LiBe⁶⁺ at a bond length of 1, 4fδ state: a lower bound for an excited state, by cutting at its nodes

An electron moves around two fixed nuclei on the z axis: A, of charge 4, at z = −0.5, and B, of charge 3, at z = 0.5. Its distances are a from A and b from B. In atomic units, without the constant Coulomb energy between A and B,
  H = −∇²/2 + V, with V = −4/a − 3/b.
Use the prolate spheroidal coordinates λ = a + b and μ = a − b, and let p = λ² − μ², so that λ ≥ 1, −1 ≤ μ ≤ 1 and V = 2μ/p − 14λ/p. The eigenfunctions with angular momentum 2 about the axis can be taken to be (x + iy)² times a function of λ times a function of μ. E is the energy of the one with no nodes in λ and one node in μ, named here by its united-atom limit. Numerically, E ≈ −1.52740 (computed). The task is to prove E ≥ −1.53 without a basis set.

With the factor (x + iy)² taken out, 0.5p(H + 1.53) acts as the sum of
  L = −(λ² − 1)∂²/∂λ² − 6λ∂/∂λ + 0.765λ² − 7λ and
  M = −(1 − μ²)∂²/∂μ² + 6μ∂/∂μ + μ − 0.765μ².
Let F be L's eigenvalue with no nodes, and G be M's with one node. If −1.53 is replaced by a higher energy, F + G falls, because p > 0, and it vanishes at E. So the claim is that F + G ≥ 0. Numerically F ≈ −5.7196 and G ≈ 5.7445, so the two lower bounds can afford to lose 0.0249 between them.

To bound an eigenvalue with n nodes, cut the range at any n points. Vanishing there is n conditions, so by the min–max principle the eigenvalue is at least the lowest of the pieces' own lowest eigenvalues, for functions that vanish at the cuts. Nothing is lost if the cuts are at the true nodes. By Barta's inequality, a piece's lowest eigenvalue is at least the infimum of w = Lφ/φ, or Mφ/φ, for any smooth φ that is positive inside it. Take φ to be exp(−S) times a factor that vanishes at the cuts, with separate coefficients in S on each piece. Each round works on one variable, and first tries moving its cuts, if any are free to move. If there are none, or that wins back too little of the loss, it adds a term instead. The terms to try are drawn at random from a short list, with some constants sized from the computed mean of λ. They are judged by the total over the pieces, since moving the cuts can share out a gain. Optimized values are only computed. The losses come from the printed numbers, as does the final percentage, which is rounded up.

λ needs no cut.
On λ ≥ 1, with φ = exp(−αλ),
  w = −α²(λ² − 1) + (6α − 7)λ + 0.765λ².
The best choice is α ≈ 0.669, for which inf w ≈ −6.57.

First cut μ at the node of the united atom's spherical harmonic, μ = 0.
On −1 ≤ μ ≤ 0, with φ = −μ exp(−αμ),
  w = 2α(1 − μ²)/μ + 6 − α²(1 − μ²) + (1 − 6α)μ − 0.765μ².
The best choice is α ≈ 0.000, for which inf w ≈ 4.24.
On 0 ≤ μ ≤ 1, with φ = μ exp(−αμ),
  w = 2α(1 − μ²)/μ + 6 − α²(1 − μ²) + (1 − 6α)μ − 0.765μ².
The best choice is α ≈ 0.006, for which inf w ≈ 6.20.

Round 1. The bounds lose 0.85 on F and 1.5 on G, so work on G. The lowest piece is −1 ≤ μ ≤ 0. A piece's level rises as it shrinks, so adjust the cut numerically, towards equal bounds. Rounded, the new cut is at μ = −0.04, and inf w on the pieces is 5.21 and 5.28.

Round 2. The bounds lose 0.85 on F and 0.53 on G, so work on F. The best S is about 0.67λ, for which w is −2.67, −5.29, −6.33, 14.09 and 149.02 at λ = 1.2, 2.7, 5.6, 12.8 and 26.9. Try another term in S:
  term | inf w
  ln(λ) | −5.840
  1/λ | −6.289
  1/(5 + λ) | −5.833
  1/(1 + λ) | −5.937
  λ² | not tried, as it would send w to −∞ for large λ
Keep 1/(5 + λ), so that S = αλ + β/(5 + λ).

Round 3. The bounds lose 0.11 on F and 0.53 on G, so work on G. An attempt to move the cut gains little. The piece whose bound is furthest below its own computed level is −0.04 ≤ μ ≤ 1, where the best S is about 0.1202μ, for which w is 6.00, 5.97, 5.83, 5.65 and 5.42 at μ = 0, 0.2, 0.5, 0.7 and 0.9. Try another term in S:
  term | inf w on each piece
  μ⁴ | 5.616, 5.689
  μ² | 5.701, 5.780
  1/(2 − μ) | 5.687, 5.748
Keep μ², which has the highest total, so that S = αμ + βμ².

Round 4. The bounds lose 0.11 on F and 0.044 on G, so work on F. The best S is about 0.8505λ + 16.5/(5 + λ), for which w is −4.28, −5.66, −5.76, −5.80 and −2.31 at λ = 1.2, 2.7, 5.6, 12.8 and 26.9. Try another term in S:
  term | inf w
  ln(1 + λ) | −5.8182
  ln(5 + λ) | −5.7585
  ln(λ) | −5.7307
  λ³ | not tried, as it would send w to −∞ for large λ
Keep ln(λ), so that S = αλ + β/(5 + λ) + γ ln(λ).

Round 5. The bounds lose 0.011 on F and 0.044 on G, so work on G. The lowest piece is −1 ≤ μ ≤ −0.04. A piece's level rises as it shrinks, so adjust the cut numerically, towards equal bounds. Rounded, the new cut is at μ = −0.04303, and inf w on the pieces is 5.7439 and 5.7438.

The bounds are now about −5.7307 and 5.7438, whose sum is safely positive. So it is enough to prove F ≥ −5.737 and G ≥ 5.737. On each piece, try subsets of the terms, and keep the fewest that leave room for rounding. Round their coefficients one at a time, optimizing the rest again. With these rounded coefficients, each piece's inequality is one for a polynomial on an interval, and is proved by Bernstein subdivision:
  λ ≥ 1: φ = exp(−S) with S = 0.863λ + 5/(5 + λ) − 0.64 ln(λ) gives w ≥ −5.737
  −1 ≤ μ ≤ −0.04303: φ = (−0.04303 − μ) exp(−S) with S = 0.125μ − 0.041μ² gives w ≥ 5.737
  −0.04303 ≤ μ ≤ 1: φ = (0.04303 + μ) exp(−S) with S = 0.127μ − 0.043μ² gives w ≥ 5.737
Hence F + G ≥ 0, and E ≥ −1.53, which is within 0.18% of the computed E.